Building a superpotential for a string-breaking potential for charmonium, one function at a time

In the continuum in three dimensions, H = −0.625∇² + V(r), in GeV and GeV⁻¹, for two quarks of mass 1.6, with V(r) = −0.5/r + (1 − e^(−0.2r)). Bound the lowest level E with ℓ = 0 and with ℓ = 1 by factorizing H. Errors are relative to the binding energy below V(∞) = 1.

Bounds are rounded outwards (lower ones down, upper ones up). Errors come from the printed numbers, unless stated otherwise.

For ℓ = 0 and any φ(r), let A = d/dr − 1/r + φ. On reduced radial functions H = 0.625A†A + L, where L = V + 0.625(φ′ + 2φ/r − φ²), so E ≥ inf L (Barta), as A†A ≥ 0. If the solution of Au = 0 has a finite norm and energy, it gives the upper bound ⟨L⟩. Maximizing inf L is a convex problem. Of 27 candidate terms, each step adds the one that does best and can be rounded and proved in interval arithmetic, with near ties going to the shorter formula. A few of the others, picked by rank, are compared with it, using unrounded and uncertified optima. The tables give each step's bounds, L at a few radii, and the time to round and prove the lower bound. Errors are measured from the middle of the node count's interval.

1. Alone, a constant leaves an error of 11%. Using 1/(5 + r) instead would make it 1.9 times as large, and using e^(−0.2r) instead would make it 2.1 times as large. With φ = 0.7, L = 0.375/r + 0.69375 − e^(−0.2r) ≥ 0.201, tightest at r ≈ 1.6. Here u = r exp(−0.7r).
2. Adding r/(25 + r²) removes 93% of the error. That gain would be 96% as large with r/√(25 + r²), 91% with e^(−0.5r) and under 1% with 1/r. With φ = 0.42 + 3.84r/(25 + r²), L = 0.025/r + 0.88975 − e^(−0.2r) + 7.2/(25 + r²) − 2.016r/(25 + r²) − 14.016r²/(25 + r²)² ≥ 0.2725, tightest at r ≈ 0.67 and 2.6. Here u = r (25 + r²)^(−1.92) exp(−0.42r).
3. Adding 1/(5 + r) removes 68% of the error. That gain would be 89% as large with r e^(−0.04r²), 20% with r e^(−2r) and under 1% with 1/r. With φ = 1.07 + 1.33r/(25 + r²) − 3.316/(5 + r), L = 0.8375/r + 0.2844375 − e^(−0.2r) − 4.145/(r(5 + r)) + 4.43515/(5 + r) + 2.49375/(25 + r²) − 1.778875r/(25 + r²) − 4.79991/(5 + r)² + 5.51285r/((5 + r)(25 + r²)) − 2.7680625r²/(25 + r²)² ≥ 0.2764, tightest at r ≈ 0.70 and 2.5.
4. Adding r e^(−0.04r²) removes 57% of the error. That gain would be 30% as large with e^(−0.2r). With φ = 1.07 + 2.36r/(25 + r²) − 3.314/(5 + r) − 0.0407r e^(−0.04r²), φ′ = −2.36(5 + r)(r − 5)/(25 + r²)² + 3.314/(5 + r)² + 0.001628(2r² − 25)e^(−0.04r²) and L ≥ 0.27743, tightest at r ≈ 0.76 and 2.5.
5. Adding r e^(−r²) removes 46% of the error. That gain would be 75% as large with r/(1 + r²). With φ = 1.074 + 2.33r/(25 + r²) − 3.364/(5 + r) − 0.03793r e^(−0.04r²) + 0.0055r e^(−r²), φ′ = −2.33(5 + r)(r − 5)/(25 + r²)² + 3.364/(5 + r)² + 0.0015172(2r² − 25)e^(−0.04r²) + 0.0055(1 − 2r²)e^(−r²) and L ≥ 0.27779, tightest at r ≈ 1.0 and 3.0.

A validated node count gives 0.278220388 < E < 0.278220389.
step | lower | error | upper | error | L(0.3) | L(1) | L(1.9) | L(3.1) | L(6) | time
1 | 0.201 | 11% | 0.2864 | 1.1% | 1.002 | 0.250 | 0.207 | 0.277 | 0.455 | 5 ms
2 | 0.2725 | 0.79% | 0.27872 | 0.069% | 0.2922 | 0.2747 | 0.2750 | 0.2749 | 0.3769 | 20 ms
3 | 0.2764 | 0.25% | 0.278262 | 0.0058% | 0.2835 | 0.2770 | 0.2770 | 0.2774 | 0.3120 | 40 ms
4 | 0.27743 | 0.11% | 0.27822131 | 0.00013% | 0.28569 | 0.27776 | 0.27783 | 0.27789 | 0.28024 | 70 ms
5 | 0.27779 | 0.060% | 0.27822054 | 0.000021% | 0.27793 | 0.27780 | 0.27856 | 0.27782 | 0.27935 | 0.1 s

Refitting without one term multiplies the final unrounded error by 4.7 (a constant), 5.9 (r/(25 + r²)), 3.3 (1/(5 + r)), 2.9 (r e^(−0.04r²)) and 1.8 (r e^(−r²)). At step 2 the dual optimum (uncertified), the lowest-energy distribution that these terms can't rule out, puts probabilities 0.283 and 0.717 at r ≈ 0.733 and 2.51. Its ⟨r⟩ ≈ 2.01 and ⟨V⟩ ≈ −0.0143 compare with the true 2.05 and −0.0171.

For ℓ = 1, L = V + 0.625(φ′ + 4φ/r − φ²).

1. Alone, a constant leaves an error of 12%. Using 1/(10 + r) instead would make it 1.7 times as large, and using e^(−0.1r) instead would make it 1.9 times as large. With φ = 0.6, L = 1/r + 0.775 − e^(−0.2r) ≥ 0.559, tightest at r ≈ 3.0. Here u = r² exp(−0.6r).
2. Adding r e^(−0.1r) removes 97% of the error. That gain would be 95% as large with r/(100 + r²). With φ = 0.26 + 0.1441r e^(−0.1r), L = 0.15/r + 0.95775 + 0.4503125e^(−0.1r) − 0.05583875r e^(−0.1r) − e^(−0.2r) − 0.01297800625r²e^(−0.2r) ≥ 0.604, tightest at r ≈ 2.5 and 5.7. Here u = r² exp(−0.26r + 14.41e^(−0.1r) + 1.441r e^(−0.1r)).
3. Adding r/√(4 + r²) removes 68% of the error. That gain would be 99% as large with 1/(2 + r). With φ = 0.212 + 0.134r e^(−0.1r) + 0.0808r/√(4 + r²), L = 0.03/r + 0.97191 + 0.41875e^(−0.1r) − 0.043885r e^(−0.1r) − e^(−0.2r) − 0.0112225r²e^(−0.2r) + 0.2525/√(4 + r²) − 0.021412r/√(4 + r²) − 0.013534r²e^(−0.1r)/√(4 + r²) − 0.0040804r²/(4 + r²) − 0.0505r²/(4 + r²)^(3/2) ≥ 0.60494, tightest at r ≈ 2.2 and 4.5.

A validated node count gives 0.6053744 < E < 0.6053745.
step | lower | error | upper | error | L(1) | L(2.3) | L(3.7) | L(5.4) | L(9) | time
1 | 0.559 | 12% | 0.6124 | 1.8% | 0.956 | 0.578 | 0.568 | 0.621 | 0.721 | 5 ms
2 | 0.604 | 0.35% | 0.605393 | 0.0047% | 0.6353 | 0.6041 | 0.6047 | 0.6041 | 0.6141 | 20 ms
3 | 0.60494 | 0.11% | 0.605387 | 0.0032% | 0.60572 | 0.60497 | 0.60501 | 0.60520 | 0.6184 | 70 ms

At step 2 the dual optimum (uncertified), the lowest-energy distribution that these terms can't rule out, puts probabilities 0.577 and 0.423 at r ≈ 2.44 and 5.84. Its ⟨r⟩ ≈ 3.88 and ⟨V⟩ ≈ 0.360 compare with the true 3.84 and 0.362.

These factorizations alone put the excitation energy between 0.32671 and 0.32760.